Certifying the spin gap of two tetrahedra that share a corner in the Hubbard model

The seven sites have one orbital each, and the 12 bonds are 1–2–3–4, 5–6–7, 1–3, 1–4, 1–5, 1–6, 1–7, 2–4 and 5–7. The Hamiltonian is H = −t Σ hᵢⱼ + U Σ nᵢ↑nᵢ↓, where hᵢⱼ = Σσ (c†ᵢσ cⱼσ + h.c.) hops along a bond. Here t = 1 and U = 3, so energies are in units of t.

For five electrons in this finite lattice model, E(S) is the lowest energy with total spin S. Which spin lies lowest, and by how much?

Bounds are rounded outwards (lower ones down, upper ones up). Gaps and percentages come from the rounded numbers.

The one-electron levels are −3.646, −2, 1 (four times) and 1.646, so five free electrons leave an open shell, with one in the four orbitals at 1.

S | multiplets | free electrons | E(S) ≤ (numerical eigenvector)
1/2 | 490 | −10.29 | −8.335
3/2 | 224 | −7.29 | −6.230
5/2 | 21 | −2.65 | −2.645

The trial states suggest Δ = E(3/2) − E(1/2) ≈ 2.105, but a positive lower bound on Δ needs a lower bound on E(3/2) above −8.335. We minimize ⟨H⟩ over moments for which ⟨A†B⟩ is a positive semidefinite matrix, and verify the dual solution in interval arithmetic. The sector enters as ⟨A†Z⟩ = 0 for Z = Σnᵢ − 5 and the total Sᶻ − S and S⁺, which annihilate a multiplet's top state. Operators that lead to an impossible sector are set to annihilate the state. Moments are averaged over the 72 permutations of the sites that preserve H. Rung 0 draws A and B from 1, cᵢσ, nᵢ, nᵢ↑nᵢ↓, cᵢ↑cᵢ↓ and the spins Sᵢ, and each later rung adds a family, all together with adjoints, spin-rotated images and i ↔ j.

rung | added | moments | seconds | E(1/2) ≥ | E(3/2) ≥ | Δ ≥ | Δ ≤
0 | – | 39 and 39 | 0.09 | −10.292 | −7.292 | 1.043 | 4.062
1 | nᵢ↓cᵢ↑ on the 7 sites | 53 and 53 | 0.07 | −8.663 | −6.495 | 1.840 | 2.433
2 | Sᶻᵢcⱼ↑ + S⁻ᵢcⱼ↓ on the 12 bonds | 113 and 113 | 0.2 | −8.435 | −6.308 | 2.027 | 2.205
3 | Sᶻᵢcₖ↑ + S⁻ᵢcₖ↓ on the 9 pairs i, k two bonds apart | 154 and 154 | 0.4 | −8.432 | −6.300 | 2.035 | 2.202
4 | nᵢcⱼ↑ on the 12 bonds | 230 and 230 | 1 | −8.411 | −6.243 | 2.092 | 2.181
5 | c†ⱼ↓cᵢ↑cᵢ↓ on the 12 bonds | 315 and 315 | 1.5 | −8.364 | −6.233 | 2.102 | 2.134
6 | c†ᵢσ cⱼσ′ and cᵢσ cⱼσ′ on the 12 bonds | 339 and 339 | 2.4 | −8.353 | −6.233 | 2.102 | 2.123

Rung 0 is the first to prove Δ > 0, and the last bracket is 1.0% as wide as the expected gap. For the other spins, a certified diagonalization gives E(5/2) ≥ −2.646. So the ground state is a doublet, and these bounds put every other spin at least 2.102 higher. Here the sectors are small enough for verified Cholesky factorizations of H − E. With the numerical eigenvectors they give −8.3359 ≤ E(1/2) ≤ −8.3358 and −6.2310 ≤ E(3/2) ≤ −6.2309, so 2.1048 ≤ Δ ≤ 2.1050. The differences of each rung's two lower bounds, 2.168, 2.127, 2.132, 2.168, 2.131 and 2.120 from rung 1 on, are only estimates. At rung 6, a rotation-invariant mixture with only ⟨S²⟩ ≥ 15/4 has 159 moments and gives E(3/2) ≥ −7.129, a loss of 0.896. Keeping Sᶻ = 3/2 but dropping the condition on S⁺ gives −6.233, with no loss at these digits.

Some uncertified moments at rung 6, beside the symmetry-averaged trial states', are:

moment | S = 1/2, optimum | S = 1/2, trial | S = 3/2, optimum | S = 3/2, trial
⟨Sᶻ₁⟩ | −0.015 | −0.016 | −0.016 | −0.016
⟨Sᶻ₂⟩ | 0.086 | 0.086 | 0.253 | 0.253
⟨h₁₂⟩ | 0.735 | 0.734 | 0.694 | 0.694
⟨h₂₃⟩ | 0.889 | 0.892 | 0.460 | 0.460
electrons per orbital at −3.646 | 1.950 | 1.951 | 1.851 | 1.851
electrons per orbital at −2.000 | 1.898 | 1.903 | 1.111 | 1.111
electrons per orbital at 1.000 | 0.284 | 0.282 | 0.506 | 0.506
electrons per orbital at 1.646 | 0.017 | 0.018 | 0.015 | 0.014

For other values of U the first rungs give these lower bounds on Δ.

U | E(1/2) ≤ | E(3/2) ≤ | difference | rung 1 | rung 2 | rung 3 | rung 4 | rung 5 | rung 6
−8 | −21.243 | −14.003 | 7.240 | 6.744 | 6.971 | 6.994 | 7.171 | 7.230 | 7.234
−2 | −12.290 | −8.596 | 3.694 | 3.582 | 3.610 | 3.626 | 3.681 | 3.692 | 3.692
1 | −9.509 | −6.836 | 2.673 | 2.625 | 2.652 | 2.655 | 2.670 | 2.672 | 2.672
2 | −8.863 | −6.493 | 2.370 | 2.211 | 2.316 | 2.323 | 2.363 | 2.368 | 2.368
4 | −7.907 | −6.024 | 1.883 | 1.526 | 1.789 | 1.797 | 1.866 | 1.879 | 1.880
8 | −6.830 | −5.508 | 1.322 | 0.738 | 1.193 | 1.198 | 1.298 | 1.314 | 1.315
16 | −5.952 | −5.063 | 0.889 | 0.210 | 0.721 | 0.728 | 0.863 | 0.881 | 0.882